Order of two Bloch levels at k = (0, 1/2, 0) in a monoclinic lattice with space group Pm

A particle in the infinite continuum has H = −∇² + V, with

V = −0.1 C₁ − 0.1 C₂ − 0.05 C₃ + 0.05 C₄
C₁ = cos y
C₂ = sin x
C₃ = cos x cos y
C₄ = sin z

The coordinates are the phases bᵢ·r of the cell's reciprocal basis, so ∇² = ∂x² + 0.5∂x∂z + 0.75∂y² + 2∂z², with energies in units of ħ²b₁²/2m. Reciprocal vectors G = (h, j, l) have integer entries, and |G|² = h² + 0.5hl + 0.75j² + 2l².

At Bloch vector k = (0, 1/2, 0), sector A is even under (x, y, z) → (x, −y, z). Sector B is odd under (x, −y, z). Bound their lowest levels, E_A and E_B, and Δ = E_B − E_A.

Bounds and percentage ranges are rounded outwards (lower limits down, upper ones up). Percentages and bounds on Δ come from the printed numbers.

Term by term V ≥ −(0.1×1 + 0.1×1 + 0.05×1 + 0.05×1) = −0.3, and subdividing the cell proves V ≥ v = −0.262.

Sector A has symmetrized waves of kinetic energy 0.1875, 1.1875, 1.1875, …, of which twelve are needed.

function | kinetic energy t | mean square
f₁ = cos(y/2) | 0.1875 | 1/2
f₂ = cos x cos(y/2) | 1.1875 | 1/4
f₃ = sin x cos(y/2) | 1.1875 | 1/4
f₄ = cos(3y/2) | 1.6875 | 1/2
f₅ = cos(y/2) sin z | 2.1875 | 1/4
f₆ = cos x cos(3y/2) | 2.6875 | 1/4
f₇ = sin x cos(3y/2) | 2.6875 | 1/4
f₈ = cos(x − z) cos(y/2) | 2.6875 | 1/4
f₉ = cos(x + z) cos(y/2) | 3.6875 | 1/4
f₁₀ = cos 2x cos(y/2) | 4.1875 | 1/4
f₁₁ = sin 2x cos(y/2) | 4.1875 | 1/4
f₁₂ = sin 2x cos(3y/2) | 5.6875 | 1/4

C₁f₁ = (1/2) f₁ + (1/2) f₄
C₂f₁ = f₃
C₃f₁ = (1/2) f₂ + (1/2) f₆
C₄f₁ = f₅
Vf₁ = −0.05 f₁ − 0.025 f₂ − 0.1 f₃ − 0.05 f₄ + 0.05 f₅ − 0.025 f₆
C₁f₃ = (1/2) f₃ + (1/2) f₇
C₂f₃ = (1/2) f₁ − (1/2) f₁₀
C₃f₃ = (1/4) f₁₁ + (1/4) f₁₂
C₄f₃ = (1/2) f₈ − (1/2) f₉
Vf₃ = −0.05 f₁ − 0.05 f₃ − 0.05 f₇ + 0.025 f₈ − 0.025 f₉ + 0.05 f₁₀ − 0.0125 f₁₁ − 0.0125 f₁₂

So f₁ has energy θ = 0.1875 − 0.05 = 0.1375, and squared couplings (after normalization) w₂ = 0.025²/2 = 0.0003125, w₃ = 0.1²/2 = 0.005, w₄ = 0.05² = 0.0025, w₅ = 0.05²/2 = 0.00125 and w₆ = 0.025²/2 = 0.0003125. Orthogonal to f₁ and f₃, H ≥ t + v ≥ 1.1875 − 0.262 = 0.9255. So E = 0.1293 is a lower bound if the Schur complement of H − E on f₁ and f₃ is nonnegative. Each other function lowers that by at most the product of its couplings over t + v − E, which leaves 1/2 × [[a, b], [b, c]], with
a = 0.0082 − 0.0003125/0.7962 − 0.0025/1.2962 − 0.00125/1.7962 − 0.0003125/2.2962 ≥ 0.00504
c = 0.5041 − 0.0015625/2.2962 − 0.0003125/3.2962 − (17/12800)/3.7962 − (1/12800)/5.2962 ≥ 0.50296
b = −0.05
As a > 0 and ac ≥ b², E_A ≥ 0.1293. From above, f₁ + u f₃ has energy (0.1375 − 0.1 u + 0.56875 u²)/(1 + 0.5 u²), and u = 0.1 gives E_A ≤ 0.1326.

Sector B starts at t = 0.1875, 1.1875, 1.1875, …, of which twelve are needed.

function | t | mean square
g₁ = sin(y/2) | 0.1875 | 1/2
g₂ = sin x sin(y/2) | 1.1875 | 1/4
g₃ = cos x sin(y/2) | 1.1875 | 1/4
g₄ = sin(3y/2) | 1.6875 | 1/2
g₅ = sin(y/2) sin z | 2.1875 | 1/4
g₆ = sin x sin(3y/2) | 2.6875 | 1/4
g₇ = cos x sin(3y/2) | 2.6875 | 1/4
g₈ = cos(x − z) sin(y/2) | 2.6875 | 1/4
g₉ = cos(x + z) sin(y/2) | 3.6875 | 1/4
g₁₀ = sin 2x sin(y/2) | 4.1875 | 1/4
g₁₁ = cos 2x sin(y/2) | 4.1875 | 1/4
g₁₂ = sin 2x sin(3y/2) | 5.6875 | 1/4

C₁g₁ = −(1/2) g₁ + (1/2) g₄
C₂g₁ = g₂
C₃g₁ = −(1/2) g₃ + (1/2) g₇
C₄g₁ = g₅
Vg₁ = 0.05 g₁ − 0.1 g₂ + 0.025 g₃ − 0.05 g₄ + 0.05 g₅ − 0.025 g₇
C₁g₂ = −(1/2) g₂ + (1/2) g₆
C₂g₂ = (1/2) g₁ − (1/2) g₁₁
C₃g₂ = −(1/4) g₁₀ + (1/4) g₁₂
C₄g₂ = (1/2) g₈ − (1/2) g₉
Vg₂ = −0.05 g₁ + 0.05 g₂ − 0.05 g₆ + 0.025 g₈ − 0.025 g₉ + 0.0125 g₁₀ + 0.05 g₁₁ − 0.0125 g₁₂

Here θ = 0.1875 + 0.05 = 0.2375, and w₂ = 0.1²/2 = 0.005, w₃ = 0.025²/2 = 0.0003125, w₄ = 0.05² = 0.0025, w₅ = 0.05²/2 = 0.00125 and w₇ = 0.025²/2 = 0.0003125. Keeping g₁ and g₂, with E = 0.2291 below 1.1875 − 0.262:
a = 0.0084 − 0.0003125/0.6964 − 0.0025/1.1964 − 0.00125/1.6964 − 0.0003125/2.1964 ≥ 0.00498
c = 0.5042 − 0.0015625/2.1964 − 0.0003125/3.1964 − (17/12800)/3.6964 − (1/12800)/5.1964 ≥ 0.50301
b = −0.05
As a > 0 and ac ≥ b², E_B ≥ 0.2291. From above, g₁ + u g₂ has energy (0.2375 − 0.1 u + 0.61875 u²)/(1 + 0.5 u²), and u = 0.1 gives E_B ≤ 0.2326.

So far 0.0965 ≤ Δ ≤ 0.1033, which already puts A lower. Now let P project on a sector's n functions of least kinetic energy, listed above or not. Ritz's upper bound ignores the rest. Schur's lower bound keeps the couplings to them, but lowers V to −0.262 among them. Aronszajn's lowers W = V + 0.262 ≥ 0 to WP(PWP)⁻¹PW, and also bounds the second level, which Temple's inequality needs.

sector | n | Ritz (upper) | Schur | Aronszajn | Temple | (upper − best lower)/splitting | time
A | 1 | 0.1375 | 0.1280 | 0.1284 | 0.1256 | 9.1% | 3 ms
A | 3 | 0.1323 | 0.1294 | 0.1294 | 0.1280 | 2.9% | 3 ms
A | 10 | 0.1298289 | 0.1298204 | 0.1298205 | 0.1297979 | 0.0084% | 4 ms
A | 23 | 0.12982144 | 0.12982093 | 0.12982094 | 0.12981874 | 0.00050% | 4 ms
B | 1 | 0.238 | 0.226 | 0.227 | 0.223 | 11% | 4 ms
B | 3 | 0.2323 | 0.2292 | 0.2293 | 0.2282 | 3.0% | 4 ms
B | 10 | 0.2297789 | 0.2297702 | 0.2297703 | 0.2297478 | 0.0086% | 4 ms
B | 23 | 0.22977141 | 0.22977090 | 0.22977090 | 0.22976871 | 0.00051% | 5 ms

Hence 0.09994946 ≤ Δ ≤ 0.09995047, and A is lower. Among all the levels at this k (uncertified), E_A is band 1 and E_B is band 2.

First-order perturbation theory gives Δ = 0.1. Second order gives 0.1375 − 0.0053125/1 − 0.0025/1.5 − 0.00125/2 − 0.0003125/2.5 ≈ 0.1297708333 for A, which is provably too low, by 0.050% to 0.051% of |Δ|. For B it gives 0.2375 − 0.0053125/1 − 0.0025/1.5 − 0.00125/2 − 0.0003125/2.5 ≈ 0.2297708333, which is provably too low, by 0.000066% to 0.00058% of |Δ|.

Against E_B ≈ 0.229770925 (from a more precise calculation), at n = 10 the Ritz value, 0.229778849, is 0.000007924 too high and the Schur bound, 0.229770264, is 0.000000661 too low. The omitted part of the state has mean kinetic energy 4.1 and mean potential 0.03 (uncertified), where the bound assumes −0.262. Giving every omitted function the least of their kinetic energies, 3.6875, makes the Schur bound 0.229769097, which multiplies its error by 2.8. Using the floor −0.3 instead makes the Schur bound 0.229770172, which multiplies its error by 1.1.